Bound states of a waveguide dead end with one lead

· · · · A ·
B C D E F G
H · · I · ·
J K · L M ·
· ↓ · · · ·

The lettered columns are 2, 3, 2, 2, 3 and 2 wide, and the rows, from the top, 2, 2, 2 and 3 high. The arrow continues its row or column to infinity. With hard walls, bound the eigenvalues λₙ of −∇² below the continuum.

Bounds are rounded outwards (lower ones down, upper ones up). Gaps and binding energies come from the printed numbers.

The lead is 3 wide, so the continuum's edge is π²/9 = 1.096623. Hersch's method gives each shared border its own number p, and adds p∫ψ² over that border to the energy on one side and −p∫ψ² on the other, which changes nothing in total. Each piece then separates into intervals with these Robin coefficients at their ends (∞ at walls), and λ₁ is at least the lowest piece's level. The table gives each interval's two coefficients and its ground state, with rounded constants and coordinates measured within the piece, and adds up the exact levels, each rounded down.

piece | x ends: ground state | y ends: ground state | level ≥
A | (∞, ∞): sin(πx/3) | (−0.6, ∞): sinh(0.395(2−y)) | 1.096 − 0.157 = 0.939
B | (∞, 1.2): sin(1.18x) | (−0.7, ∞): sinh(0.570(2−y)) | 1.396 − 0.326 = 1.070
C | (−1.2, 1.2): exp(−1.2x) | (∞, ∞): sin(πy/2) | −1.440 + 2.467 = 1.027
D | (−1.2, 0.6): cosh(1.21(2−x) + 0.55) | (∞, ∞): sin(πy/2) | −1.456 + 2.467 = 1.011
E | (−0.6, 0.4): cosh(0.622(2−x) + 0.76) | (1.2, ∞): sin(1.18(2−y)) | −0.387 + 1.396 = 1.009
F | (−0.4, 1.2): sinh(0.349(3−x) + 0.30) | (∞, 0.6): sin(1.05y) | −0.123 + 1.093 = 0.970
G | (−1.2, ∞): sinh(1.18(2−x)) | (∞, ∞): sin(πy/2) | −1.390 + 2.467 = 1.077
H | (∞, ∞): sin(πx/2) | (−1.2, 0.7): cosh(1.21(2−y) + 0.66) | 2.467 − 1.453 = 1.014
I | (∞, ∞): sin(πx/2) | (0.4, −1.2): cosh(1.21y + 0.34) | 2.467 − 1.464 = 1.003
J | (∞, −0.3): sin(0.526x) | (∞, 1.2): sin(0.843y) | 0.277 + 0.710 = 0.987
K | (0.3, ∞): sin(0.665(3−x)) | (0.39, ∞): sin(0.694(3−y)) | 0.442 + 0.481 = 0.923
L | (∞, 0.5): sin(1.01x) | (∞, −0.4): sinh(0.263y) | 1.028 − 0.070 = 0.958
M | (−0.5, ∞): sinh(0.429(3−x)) | (∞, ∞): sin(πy/3) | −0.185 + 1.096 = 0.911

The lead at K, with p = −0.39, has π²/9 − 0.39² ≥ 0.944. So λ₁ ≥ 0.911.

Cutting off a lead 1.5 widths down with a Robin wall of coefficient κ leaves a tail that costs at least its threshold minus κ². So λₙ is at least the smaller of that and the cut region's n-th level, which finite elements bound by Lehmann–Goerisch. The same functions, with tails that decay at the rate κ, give upper bounds. Binding is the edge minus the upper bound.

n | κ | lower | upper | binding/edge | gap/binding
1 | 0.2318 | 1.04280 | 1.04283 | 4.91% | 0.056%

Neumann cuts at the arrows' tails leave level 2 at or above 1.398, so exactly one level lies below the edge. The maps give the trial probabilities in percent (uncertified).

n = 1, with 40% in the lead:
 ·  ·  ·  · <1  ·
<1 <1 <1 <1 <1 <1
<1  ·  · <1  ·  ·
11 49  · <1 <1  ·